A ground-state bootstrap for a spin-½ chain with XYY, YYX, YZY and X terms

Each site n ∈ ℤ has a spin ½, with Pauli matrices Xₙ, Yₙ, Zₙ, and

H = Σₙ [−XₙYₙ₊₁Yₙ₊₂ − YₙYₙ₊₁Xₙ₊₂ − 0.75 YₙZₙ₊₁Yₙ₊₂ − 0.25 Xₙ].

Without a trial state, bound ⟨YₙZₙ₊₁Yₙ₊₂⟩ and the energy per site, e, in every translation-invariant ground state.

Bounds are rounded outwards (lower ones down, upper ones up). Widths and percentages come from the printed bounds.

A ground state is stationary and no local operator A can lower its energy, so ⟨[H, A]⟩ = 0 and ⟨A†[H, A]⟩ ≥ 0. Here

[H, Xₙ] = 2i(Xₙ₋₂Yₙ₋₁Zₙ + 0.75Yₙ₋₂Zₙ₋₁Zₙ + Xₙ₋₁ZₙYₙ₊₁ − 0.75Yₙ₋₁YₙYₙ₊₁ + Yₙ₋₁ZₙXₙ₊₁ + ZₙYₙ₊₁Xₙ₊₂ + 0.75ZₙZₙ₊₁Yₙ₊₂),
[H, Yₙ] = 2i(−0.25Zₙ − Yₙ₋₂Yₙ₋₁Zₙ + 0.75Yₙ₋₁XₙYₙ₊₁ − ZₙYₙ₊₁Yₙ₊₂),
[H, Zₙ] = 2i(0.25Yₙ − Xₙ₋₂Yₙ₋₁Xₙ + Yₙ₋₂Yₙ₋₁Yₙ − 0.75Yₙ₋₂Zₙ₋₁Xₙ − Xₙ₋₁XₙYₙ₊₁ − Yₙ₋₁XₙXₙ₊₁ − XₙYₙ₊₁Xₙ₊₂ − 0.75XₙZₙ₊₁Yₙ₊₂ + YₙYₙ₊₁Yₙ₊₂).

A semidefinite program over locally translation-invariant density matrices on four spins gives only ⟨YₙZₙ₊₁Yₙ₊₂⟩ ≥ −1. Each line adds one equation, or the real part of one inequality, rescaled and with its strings translated to the origin. It was picked for its gain and brevity, from up to 12 violated ones tried at that step. Its value at the previous optimum and the program's new bound follow. Any last steps that gained almost nothing are left out.
- A = Z₁Z₂: ⟨X₁ + 4X₁Y₂Y₃ + 4Y₁Y₂X₃ + 6Y₁Z₂Y₃⟩ ≥ 0 (was −6.00), and now ⟨YₙZₙ₊₁Yₙ₊₂⟩ ≥ −0.670.
- A = Y₁Z₂ + 3iZ₁Z₂: ⟨20X₁ − 6X₁X₂ − 24Y₁Y₂ + 80X₁Y₂Y₃ + 88Y₁Y₂X₃ + 111Y₁Z₂Y₃ − 24X₁X₂Y₃Y₄ − 24X₁Y₂Y₃X₄ − 18X₁Y₂Z₃Y₄⟩ ≥ 6 (was −15.36), and now ⟨YₙZₙ₊₁Yₙ₊₂⟩ ≥ −0.639.
- A = 2Y₁ − iX₁X₂ − 2iZ₁Z₂: ⟨6X₁ + 4Z₁ + 28X₁Y₂Y₃ + 16Y₁Y₂X₃ + 41Y₁Z₂Y₃ − 8X₁Y₂Y₄ + 16Y₁Y₂Z₄ − 6Y₁Z₂Y₄ − 8Y₁Y₃X₄ − 6Y₁Z₃Y₄⟩ ≥ 0 (was −6.35), and now ⟨YₙZₙ₊₁Yₙ₊₂⟩ ≥ −0.611.
- A = Y₁ + Y₂ − iX₁X₂: ⟨X₁ + 8X₁Y₂Y₃ + 8Y₁Y₂X₃ + 14Y₁Z₂Y₃⟩ ≥ 0 (was −1.29), and now ⟨YₙZₙ₊₁Yₙ₊₂⟩ ≥ −0.599.

Starting afresh from ⟨YₙZₙ₊₁Yₙ₊₂⟩ ≤ 1:
- A = Y₁ + Y₂ + iX₁X₂: ⟨X₁ + 8X₁Y₂Y₃ + 8Y₁Y₂X₃ − 2Y₁Z₂Y₃⟩ ≥ 0 (was −2.00), and now ⟨YₙZₙ₊₁Yₙ₊₂⟩ ≤ 0.982.

Starting afresh from e ≤ 1.574:
- A = 2Z₁ + iY₁X₂: ⟨9X₁ + 52X₁Y₂Y₃ − 16X₁Z₂Z₃ + 60Y₁Y₂X₃ + 30Y₁Z₂Y₃ + 12Z₁Y₂Y₃ − 16Z₁Z₂X₃ + 16Y₁Y₂X₄⟩ ≥ 0 (was −107.44), and now e ≤ 0.597.
- A = X₁ − 2X₂: ⟨40X₁Y₂Y₃ + 16X₁Z₂Z₃ + 40Y₁Y₂X₃ − 12Y₁Y₂Z₃ + 45Y₁Z₂Y₃ − 12Z₁Y₂Y₃ + 16Z₁Z₂X₃⟩ ≥ 0 (was −47.86), and now e ≤ 0.225.
- A = X₁ − 2iX₁Y₂ + 2iZ₁Y₂: ⟨44X₁ + 2Z₁ + 120X₁Y₂Y₃ + 6Y₁X₂Y₃ + 56Y₁Y₂X₃ + 24Y₁Y₂Z₃ + 45Y₁Z₂Y₃ + 8Z₁Y₂Y₃ + 16X₁Y₂Y₄ + 12Y₁Z₂Y₄⟩ ≥ 0 (was −45.26), and now e ≤ 0.178.

The state may be averaged over complex conjugation and over the Pauli strings that commute with H, which settles many equations. With the remaining ones that fit the window (for single strings A within it), and the inequalities of all A on k adjacent spins, the bounds are as follows. Widths are those of e, relative to the estimate |e| ≈ 1.34778 from the trial state below.

spins | k | equations | ⟨YₙZₙ₊₁Yₙ₊₂⟩ | e | width / |e| | time
3 | 1 | 1 | −0.872 to 1 | −2.144 to 0.001 | 159% | 0.05 s
4 | 2 | 5 | −0.523 to 0.974 | −1.574 to −0.076 | 111% | 0.1 s
5 | 3 | 22 | −0.260 to 0.789 | −1.4010 to −0.639 | 57% | 2 s
6 | 3 | 92 | −0.204 to 0.745 | −1.397 to −0.643 | 56% | 24 s

A matrix-product state of bond dimension 32 has ⟨YₙZₙ₊₁Yₙ₊₂⟩ = 0.4218 and proves e ≤ −1.34778. On five spins:

conditions | ⟨YₙZₙ₊₁Yₙ₊₂⟩
equations only | −0.889 to 0.889
equations, k = 1 | −0.599 to 0.889
equations, k = 2 | −0.443 to 0.881
equations, k = 3 | −0.260 to 0.789
e ≤ −1.34778 only | 0.256 to 0.684
equations, k = 3, e ≤ −1.34778 | 0.295 to 0.608

The interval from commutators, of width 1.049, is 2.5 times wider than the one from the trial energy, of width 0.428. On five spins positivity alone gives e ≥ −1.4024, and commutators raise that to −1.4010, closing about 3% of its gap to −1.34778. Without a trial state, the best bounds are −0.204 ≤ ⟨YₙZₙ₊₁Yₙ₊₂⟩ ≤ 0.745 and −1.397 ≤ e ≤ −0.643. They come from the first table's row for six spins. The programs' certificates are not printed.